The first gap of a non-separable three-dimensional optical lattice, without searching the zone

An atom in the infinite continuum has H = −(∂x² + ∂y² + 2∂z²) + V, of period 2π in each coordinate, with

V = −2 C₁ − 1.5 C₂ − 2 C₃ − 0.6 C₄ − 0.4 C₅ − 0.8 C₆ + 0.2 C₇ − C₈
C₁ = cos x
C₂ = cos y
C₃ = cos z
C₄ = cos 2x
C₅ = cos x cos y
C₆ = cos 2z
C₇ = cos 2x cos y
C₈ = cos x cos y cos z

All quantities are dimensionless, and Eₙ(k) is the nth Bloch level. Bound Δ = min E₂(k) − max E₁(k).

Bounds are rounded outwards (lower ones down, upper ones up). Percentages and bounds on Δ come from the printed numbers.

First compare with separable potentials. For factors in [−1, 1], a product falls short of 1 by at most the sum of their shortfalls, and is at most the mean of their squares. Both bounds are exact at the origin:

−1 + cos x + cos y ≤ C₅ ≤ 1/2 + (1/4) cos 2x + (1/4) cos 2y
−1 + cos 2x + cos y ≤ C₇ ≤ 1/2 + (1/4) cos 4x + (1/4) cos 2y
−2 + cos x + cos y + cos z ≤ C₈ ≤ 1/2 + (1/6) cos 2x + (1/6) cos 2y + (1/6) cos 2z
V ≥ V₋ = −0.9 − 2 cos x − (2/3) cos 2x − 1.3 cos y − (4/15) cos 2y − 2 cos z − (29/30) cos 2z
V ≤ V₊ = 2.5 − 3.4 cos x − 0.6 cos 2x + 0.05 cos 4x − 2.9 cos y + 0.05 cos 2y − 3 cos z − 0.8 cos 2z

Their bands are sums of one-dimensional bands, whose edges are periodic or antiperiodic levels. Leaving out the constants:

axis | V₋: band 1 starts above | V₋: band 2 starts above | V₊: band 1 ends below
x | −1.324 | 0.799 | −2.438
y | −0.642 | 0.703 | −1.741
z | −0.990 | 1.374 | −1.643

So E₁ ≤ 2.5 − 2.438 − 1.741 − 1.643 = −3.322 and, exciting along y, E₂ ≥ −0.9 − 1.324 + 0.703 − 0.99 = −2.511. That proves Δ ≥ 0.811.

Next put walls at x, y, z = ±π. Every Bloch state is allowed by free (Neumann) walls, and every state within hard (Dirichlet) walls obeys any Bloch condition. So at all k, E₂ is at least the second free level N₂, and E₁ at most the first hard level D₁. The box's states separate by parity. Term by term V ≥ −(2×1 + 1.5×1 + 2×1 + 0.6×1 + 0.4×1 + 0.8×1 + 0.2×1 + 1×1) = −8.5, and subdividing the cell proves V ≥ v = −8.11.

The factor cosⁿ(x/2) vanishes on the walls, and has ⟨−∂x²⟩ = n²/(8n − 4) and ⟨cos hx⟩ = n!²/[(n − h)!(n + h)!]. The product with n = 5, 3 and 3 has kinetic energy 25/36 + 9/20 + 9/10, and ⟨C₁⟩ = 5/6, ⟨C₂⟩ = 3/4, ⟨C₃⟩ = 3/4, ⟨C₄⟩ = 10/21, ⟨C₅⟩ = 5/8, ⟨C₆⟩ = 3/10, ⟨C₇⟩ = 5/14 and ⟨C₈⟩ = 15/32. So D₁ ≤ −3.420, which with the bound from V₋ gives Δ ≥ 0.909.

N₂ is the least of the second all-even free level and the other parities' lowest ones.

In large bases of sines and cosines, Ritz's method and a Schur complement, with V ≥ −8.11 on the omitted functions, give:

walls | first function | its energy | lowest level | second level
free | 1 | 0 | [−3.540, −3.539] | [−0.468, −0.467]
free | sin(z/2) | 1.5 | [−0.711, −0.710] | –
free | sin(y/2) | 1 | [−1.72320, −1.72319] | –
free | sin(x/2) | 1.25 | [−1.133, −1.132] | –
free | sin(y/2) sin(z/2) | 2.5 | [0.671, 0.672] | –
free | sin(x/2) sin(z/2) | 2.75 | [1.349, 1.350] | –
free | sin(x/2) sin(y/2) | 2.15 | [0.417, 0.418] | –
free | sin(x/2) sin(y/2) sin(z/2) | 3.775 | [2.752, 2.753] | –
hard | cos(x/2) cos(y/2) cos(z/2) | −1.975 | [−3.51092, −3.51091] | –

So N₂ ≥ −1.72320, from the sin(y/2) level, D₁ ≤ −3.51091, and Δ ≥ 1.78771. Conversely, E₂ ≤ −1.72319 at k = (0, 1/2, 0) and E₁ ≥ −3.51092 at (1/2, 1/2, 1/2), so Δ ≤ 1.78773. Reflected in the walls, a box's states are Bloch states, and here the walls lose nothing within the precision. Smaller bases, with at least one function for each level, fall short of that upper bound on Δ as follows.

kinetic energy up to | free functions | N₂ ≥ | D₁ ≤ | Δ ≥ | relative shortfall | time
1 | 10 | −7.14 | −1.97 | −5.17 | 389% | 35 ms
2.5 | 26 | −5.68 | −1.97 | −3.71 | 308% | 0.1 s
5 | 59 | −3.95 | −3.21 | −0.74 | 141% | 40 ms
10 | 138 | −1.84 | −3.44 | 1.60 | 11% | 66 ms
20 | 343 | −1.7246 | −3.5091 | 1.7845 | 0.18% | 63 ms
40 | 907 | −1.72320 | −3.51089 | 1.78769 | 0.0022% | 0.2 s

Moving one pair of walls to 0 and 2π gives N₂ ≥ −3.539 and D₁ ≤ −1.089 for x; N₂ ≥ −3.537 and D₁ ≤ −1.682 for y; N₂ ≥ −3.516 and D₁ ≤ −0.696 for z. Each of these fails to separate the bands.